Anticommutation bounds for the Kitaev model in a field on a ring of 5 with one edge capped

With Pauli matrices X, Y, Z on 6 sites, H is the sum of
−XᵢXⱼ on i–j = 1–6, 2–3, 4–5
−YᵢYⱼ on i–j = 1–5, 2–6
−ZᵢZⱼ on i–j = 1–2, 3–4
−Zᵢ on every site
Bound its lowest eigenvalue E₀.

Bounds, including those on the stars' eigenvalues, are rounded outwards (lower ones down, upper ones up). Percentages come from the printed bounds.

The 13 terms alone give E₀ ≥ −13×1 = −13. If strings P anticommute in pairs, (Σ cP)² = Σ c². Split H into such groups, and add up their minima:
  −X₁X₆ − Z₆ ≥ −√2
  −X₂X₃ − Y₂Y₆ − Z₁Z₂ ≥ −√3
  −X₄X₅ − Y₁Y₅ − Z₅ ≥ −√3
  the 5 terms left, one by one, ≥ −5
So E₀ ≥ −√2 − 2×√3 − 5×1 ≥ −9.879.

Halving some terms between two groups does better:
  −0.5X₁X₆ − 0.5Y₁Y₅ − Z₁ ≥ −√1.5
  −0.5X₁X₆ − 0.5Y₂Y₆ − Z₁Z₂ ≥ −√1.5
  −0.5X₂X₃ − 0.5Y₂Y₆ − Z₂ ≥ −√1.5
  −0.5X₂X₃ − Z₃ ≥ −√1.25
  −0.5X₄X₅ − 0.5Y₁Y₅ − Z₅ ≥ −√1.5
  −0.5X₄X₅ − Z₄ ≥ −√1.25
  −Z₃Z₄ ≥ −1
  −Z₆ ≥ −1
So E₀ ≥ −4×√1.5 − 2×√1.25 − 2×1 ≥ −9.136.

Or split H into stars, each with the field on a site and half of each of its bonds. Their lowest eigenvalues are at least −1.659 for {1,2}, −1.582 for {3,4} and −1.225 for {5,6}, so E₀ ≥ −8.932.

From above, take a stabilizer state with Z₁ = Z₂ = Z₃ = Z₄ = Z₅ = Z₆ = +1. Then Z₁Z₂ = Z₁·Z₂ = +1 and Z₃Z₄ = Z₃·Z₄ = +1. The other 5 terms average 0, as each anticommutes with one of these (X₁X₆ with Z₁, X₂X₃ with Z₂, X₄X₅ with Z₄, Y₁Y₅ with Z₁, Y₂Y₆ with Z₂). So E₀ ≤ −8×1 = −8.

Diagonalization certifies −8.75348 ≤ E₀ ≤ −8.75347. Relative to that upper bound, the groups are 4.4% off, the stars 2.0% and the stabilizer state 8.6%. A moment bound minimizes ⟨H⟩ requiring only ⟨O†O⟩ ≥ 0, for O in the span of 1 and:
  the 18 single Paulis (51 moments after symmetry): E₀ ≥ −9.186, 4.9% off
  the 13 terms, knowing only which anticommute (Lovász): E₀ ≥ −8.906, 1.7% off
  the terms, with their true products (65 moments): E₀ ≥ −8.801, 0.54% off
  + all strings on a site or bond (415 moments, 0.1 s): E₀ ≥ −8.75384, 0.0042% off
  + products of touching terms (460 moments, 0.2 s): E₀ ≥ −8.75350, <0.001% off
  + products of any two terms (668 moments, 0.5 s): E₀ ≥ −8.75348, <0.001% off

Uncertified means of each type of term:
term | Lovász | last relaxation | a ground state
XX | 0.337 | 0.280 | 0.280
YY | 0.350 | 0.298 | 0.298
ZZ | 0.908 | 0.880 | 0.880
Z | 0.897 | 0.926 | 0.926